Second-order bounds on the spin population of C1 in the phenylthiyl radical

The phenylthiyl radical, C₆H₅S, is the planar ring C(S)–CH–CH–CH–CH–CH, numbered 1 to 6 in that order, with S7 on C1. The ring atoms lie on a circle in the yz plane, with z pointing from its centre to C1 and numbers increasing from +z towards +y, and outside bonds are radial. Its bonds, and their symmetric copies, are C1–C2 = 1.42, C2–C3 = 1.39, C3–C4 = 1.40, C1–S7 = 1.73 and C–H = 1.09 Å. Ĥ is the Coulomb Hamiltonian of 7 π electrons (50 more are frozen) in 7 orbitals: π₁² π₂² π₃² π₄¹ of Hartree–Fock (ROHF) in cc-pVDZ, and the 3 virtual π combinations closest to the STO-3G space. Its rounded integrals define a finite-basis problem, not the continuum one. Energies are in Eh, with totals counted from E(ROHF) = −627.650 Eh. The spin-averaged Fock levels are π₁ −0.520 (21% on C1), π₂ −0.377, π₃ −0.351, π₄ −0.177 (87% on S7), π₅ 0.224 (34% on C4), π₆ 0.230 and π₇ 0.447. Percentages are uncertified weights of orbitals on atoms and, below, of vectors in excitations i → a of the ROHF determinant (only the largest are listed).

ψ is the lowest of 404 ²B₁ states (in C₂v), and A is the spin population of C1, n↑ − n↓ on that atom for the largest S_z. Operators are projected on these states. Atomic orbitals are the valence STO-3G functions, projected on the active orbitals and Löwdin-orthogonalized. Enclose ⟨A⟩ in ψ with a width quadratic in the error of the trial states φ: Ritz vectors in the Hartree–Fock determinant's Krylov spaces. A sharp floor under the second level may be used. Bounds are rounded outwards. Widths are taken from the printed bounds; other table entries, intermediate steps and diagnostics use unrounded values.

As exceptions, shares of the width and ratios quoted in the text come from the printed numbers. The bound s on the sine of φ's angle to ψ is rounded up.

The one-electron matrix of n↑ has the rounded eigenvalues 0 (×6), 1. Filling the unrounded ones from either end with 4 up spins and 3 down spins gives A₋ = −1 ≤ A ≤ A₊ = 1. The second ²B₁ level (46% π₂ → π₄), rounded down, is β = 0.070. A verified Cholesky factorization of Ĥ − β plus a rank-one term proves that only ψ lies below it (this step needs the whole matrix, and is not timed below). Let E and a be the means in φ, r = (Ĥ − E)φ, σ = ‖r‖ and f = (A − a)φ. By Temple and Eckart, the sine of φ's angle to ψ is at most s = σ/√(σ² + (β − E)²).

For x ⊥ φ, subtracting [Ĥ, |x⟩⟨φ| − |φ⟩⟨x|] from A leaves ⟨A⟩ unchanged since ψ is an eigenstate (the hypervirial theorem). In φ, the mean becomes a′ = a − 2⟨r, x⟩ and the spread ρ = ‖f − Kx‖, where K is Ĥ − E projected off φ. Splitting ψ along and across φ then puts ⟨A⟩ between a′ ∓ 2sρ + s²(A∓ − a′ ∓ 2σ‖x‖), and solving Kx ≈ f removes the term linear in s.

Krylov 8 has E = −0.0678 and σ = 0.005737, so s = 0.005737/√(0.005737² + 0.1378²) ≈ 0.0416. It has a = −0.07292, ‖f‖ = 0.3898 and ⟨r, f⟩ = −0.000148. On f, K has mean 0.38012 and root mean square 0.41441, so the best multiple is x = (0.38012/0.41441²) f = 2.21 f, with ρ = 0.3898×√(1 − (0.38012/0.41441)²) ≈ 0.155. With x minimizing ρ among m vectors f, Kf, …:
m | ms | ρ | ‖x‖ | a′ | 2sρ | lower | upper
0 | – | 0.390 | 0 | −0.07292 | 0.0324 | −0.107 | −0.038
1 | 2 | 0.155 | 0.863 | −0.07227 | 0.0129 | −0.087 | −0.057
2 | 8 | 0.0828 | 1.13 | −0.07231 | 0.00689 | −0.081 | −0.063
4 | 14 | 0.0405 | 1.29 | −0.07295 | 0.00337 | −0.078 | −0.067
8 | 21 | 0.00827 | 1.39 | −0.07397 | 0.000688 | −0.0763 | −0.0714
16 | 29 | 0.000111 | 1.40 | −0.07409 | 9.26×10⁻⁶ | −0.0758 | −0.0721

At m = 16 the bounds are −0.07409 − 9.26×10⁻⁶ − 0.00173×(0.926 + 0.016) and −0.07409 + 9.26×10⁻⁶ + 0.00173×(1.074 + 0.016). The two terms in ρ are then 0.50% of the width, against 94% at m = 0. The last x is 43% π₂ → π₅, 14% π₄ → π₅ and 13% π₁ → π₅, and its largest contributions to a′ − a are −0.00071 (π₄ → π₅), −0.00042 (π₂ → π₄) and 0.00024 (π₂ → π₇).

Diagonalization gives −0.07390, from which these errors are counted. Each row uses the first m within 15% of its best width, and the last column divides its width by 0.0867, the distance from ROHF's 0.0128 to the uncertified true −0.0739 (A₋ or A₊ marks a bound no better than that):
φ | dimension | σ | s | error of a | of the last a′ | width at m = 0 | m used | lower | upper | relative width
ROHF | 1 | 0.224 | 0.955 | 0.087 | −0.038 | 2.0 | 0 | A₋ | A₊ | 23
Krylov 2 | 2 | 0.0942 | 0.598 | 0.064 | −0.0057 | 1.8 | 4 | −0.6 | 0.5 | 13
Krylov 4 | 4 | 0.0269 | 0.194 | 0.033 | −0.0028 | 0.41 | 8 | −0.118 | −0.029 | 1.0
Krylov 6 | 6 | 0.0135 | 0.0977 | 0.014 | −0.00098 | 0.18 | 16 | −0.085 | −0.064 | 0.24
Krylov 8 | 8 | 0.00574 | 0.0416 | 0.00098 | −0.00020 | 0.069 | 16 | −0.0758 | −0.0721 | 0.043
Krylov 12 | 12 | 0.00124 | 0.00898 | −0.00021 | −1.0×10⁻⁶ | 0.015 | 16 | −0.07398 | −0.07381 | 0.0020

For ROHF the commutator gains less than 15%. From Krylov 2 to Krylov 12, s falls 67-fold, the plain width 120-fold and the corrected one 6500-fold. The ROHF value, 0.012836, is first excluded by Krylov 4, and Krylov 12 proves that correlation in this space lowers ⟨A⟩ by 0.08664 to 0.08682. ⟨A⟩ is negative, as Krylov 4 is the first to prove, which no single ROHF determinant can reproduce. Of the uncertified shift, −0.0867, changes of spin occupation (chiefly π₂ +0.007, π₃ +0.005, π₄ −0.034, π₅ +0.009 and π₆ +0.008) supply 0.0056. The other −0.0923 is off-diagonal, A_pq times the spin density matrix, with its largest terms from π₂–π₅ (2×0.312×(−0.0988) ≈ −0.062), π₁–π₇ (2×0.179×(−0.0392) ≈ −0.014) and π₁–π₅ (2×0.260×(−0.0185) ≈ −0.0096).